Bounds on ground-state correlations in the spinless t–V model on a chain with triangles, four-rings, pentagons and four sites per cell at n = 1/4

Spinless fermions move on an infinite one-dimensional lattice with sites A, B, C and D in each cell. Each cell's bonds, with the far end's cell offset in brackets, are of five types:
  α: A–D, B–A(1)
  β: B–C, C–D
  γ: B–D
  δ: C–C(1)
  ζ: D–B(1)
Coordination numbers are 2 for A, and 4 for B, C and D.

  H = Σ_bonds [−t T_ij + V n_i n_j],

with T_ij = c†_i c_j + h.c. and n_i = c†_i c_i. Here t = 1 and V = 2. There are n = 1/4 fermions per site, or 1 per cell, and e is the ground-state energy per site. What can be proved about ⟨n(C0) n(C1)⟩ and ⟨n(C0)⟩ and about other local means, in any ground state averaged over the translations and point symmetries of H? Sites are named by position, so B1 is site B of cell 1.

Bounds and proved ranges are rounded outwards (lower ends down, upper ends up). Percentages and ratios come from the printed numbers.

The state's expectation values (moments) have the given density, and obey four more kinds of constraint. Minimizing and maximizing a mean over all symmetric moments that do so is a semidefinite program, whose dual certifies the range.

Positivity: ⟨O†O⟩ ≥ 0 for every O on one bond, and for all linear combinations of the following. Operators are taken from windows: those of radius 0 to 3, counted in bonds, around the site A0 hold 1, 3, 9 and 17 sites. The largest supplies c_i. That of radius 2 supplies n_i; c†_i c_j; c_i c_j; ñ_i c_j. Here a pair i, j is a bond; ñ_i = n_i − ½. Adjoints are included. Positivity is also imposed for all O on the sites B0 C0 D0 A1 B1 C1. These involve 637 moments and give e ≥ −0.5556.

Energy: a ground state lies below every trial state. Uncorrelated sites, filled at random, have energy 0.21875. A Hartree–Fock state (densities that differ by up to 0.31 on equivalent sites) gives e ≤ −0.4958. Matrix-product states of bond dimension 16, 40 and 100 give e ≤ −0.5111, −0.5125 and −0.5127. So the moments' energy is held below −0.5127.

Stationarity: ⟨[H, O]⟩ = 0 for every number-conserving O. A search among O of low degree gave twelve independent equations with no new moments, raising the bound to −0.5549. Examples follow.
O = c†_i c_j − h.c., with i = C1, j = B1, gives after merging equivalent terms
  −2⟨n(B1)⟩ + 2⟨n(C1)⟩ + ⟨T(B1,C1)⟩ − ⟨T(B1,D1)⟩ − ⟨T(B1,C2)⟩ + ⟨T(C1,A2)⟩ − 2⟨n(A2) T(B1,C1)⟩ + 2⟨n(C2) T(B1,C1)⟩ + 2⟨n(C0) T(B1,C1)⟩ − 2⟨n(D0) T(B1,C1)⟩ = 0.
From the best trial state's unrounded means these terms are about −0.560, 0.387, 0.406, −0.342, −0.096, 0.201, −0.081, 0.118, 0.111 and −0.144, which cancel to three decimals. Without stationarity, the moments found at the lowest and highest ⟨n(C0) n(C1)⟩ make it −0.21 and 0.80.
O = c†_i c_j − h.c., with i = D1, j = A1, gives after merging equivalent terms
  −2⟨n(A1)⟩ + 2⟨n(B1)⟩ − ⟨T(A1,B1)⟩ − ⟨T(A1,C1)⟩ − ⟨T(A1,B2)⟩ + ⟨T(B0,D1)⟩ + 2⟨n(B1) T(A1,D1)⟩ + 2⟨n(C1) T(A1,D1)⟩ + 2⟨n(B2) T(A1,D1)⟩ − 2⟨n(B0) T(A1,D1)⟩ = 0.
From the best trial state's unrounded means these terms are about −0.49, 0.56, −0.07, −0.20, −0.10, 0.11, 0.12, 0.04, 0.12 and −0.09, which cancel to two decimals. Without stationarity, the moments found at the lowest and highest ⟨n(C0) n(C1)⟩ make it 0.11 and −0.04.

Stability: the state is a ground state of H − μN for some chemical potential μ, so ⟨O†[H − μN, O]⟩ ≥ 0. This is imposed for linear combinations of one-site operators from the window of radius 2. Since μ is unknown, they have to conserve N. For Hermitian O it is the sum rule ⟨[O, [H, O]]⟩ ≥ 0:
  O = n(C0) gives 2⟨T(B0,C0)⟩ + 2⟨T(C0,C1)⟩ ≥ 0.

The table has the proved ranges as constraints are added, and then as some are weakened again.
constraints | ⟨n(C0) n(C1)⟩ | ⟨n(C0)⟩ | seconds
single bonds and energy | 0.000 to 0.414 | 0.000 to 0.677 | 0.1
positivity and energy | 0.000 to 0.099 | 0.048 to 0.405 | 2
+ stationarity | 0.000 to 0.066 | 0.124 to 0.368 | 2
+ stability | 0.000 to 0.066 | 0.124 to 0.368 | 2
all four, with the mean-field ceiling −0.4958 | 0.000 to 0.082 | 0.113 to 0.394 | 2
no energy ceiling | 0.000 to 0.654 | 0.013 to 0.755 | 2
no energy ceiling and no stability | 0.000 to 0.827 | 0.000 to 0.903 | 2
For ⟨n(C0) n(C1)⟩, stationarity narrows the range by 33%. With no ceiling it is 9.9 times as wide, and there stability cuts 21% of the range. For ⟨n(C0)⟩, stationarity narrows the range by 32%. With no ceiling it is 3.0 times as wide, and there stability cuts 18% of the range.

With all constraints, the proved ranges are these, beside uncertified values.
mean | bonds apart | proved range | best trial state | mean field
⟨n(C0)⟩ | 0 | 0.124 to 0.368 | 0.193 | 0.188
⟨n(A0)⟩ | 0 | 0.065 to 0.405 | 0.246 | 0.232
⟨n(B0)⟩ | 0 | 0.190 to 0.357 | 0.280 | 0.290
⟨T(B0,C0)⟩ | 1 | 0.172 to 0.536 | 0.406 | 0.415
⟨T(B0,D0)⟩ | 1 | 0.069 to 0.608 | 0.342 | 0.357
⟨T(A0,D0)⟩ | 1 | 0.164 to 0.504 | 0.359 | 0.364
⟨T(D0,B1)⟩ | 1 | −0.020 to 0.519 | 0.263 | 0.245
⟨T(C0,C1)⟩ | 1 | −0.014 to 0.518 | 0.148 | 0.136
⟨T(B0,D1)⟩ | 2 | −0.176 to 0.333 | 0.108 | 0.096
⟨n(C0) n(C1)⟩ | 1 | 0.000 to 0.066 | 0.020 | 0.031
⟨n(B0) n(D0)⟩ | 1 | 0.000 to 0.086 | 0.024 | 0.028
⟨n(B0) n(C0)⟩ | 1 | 0.000 to 0.051 | 0.006 | 0.007
⟨n(D0) n(B1)⟩ | 1 | 0.000 to 0.093 | 0.032 | 0.045
⟨n(A0) n(D0)⟩ | 1 | 0.000 to 0.043 | 0.014 | 0.019
⟨n(A0) n(B1)⟩ | 2 | 0.000 to 0.225 | 0.074 | 0.065
⟨n(A0) n(B0)⟩ | 2 | 0.000 to 0.155 | 0.072 | 0.062

The ranges exclude none of the mean-field values. The energy itself is known to 5.8% of the 0.7315 gained over the uncorrelated sites: −0.5549 ≤ e ≤ −0.5127.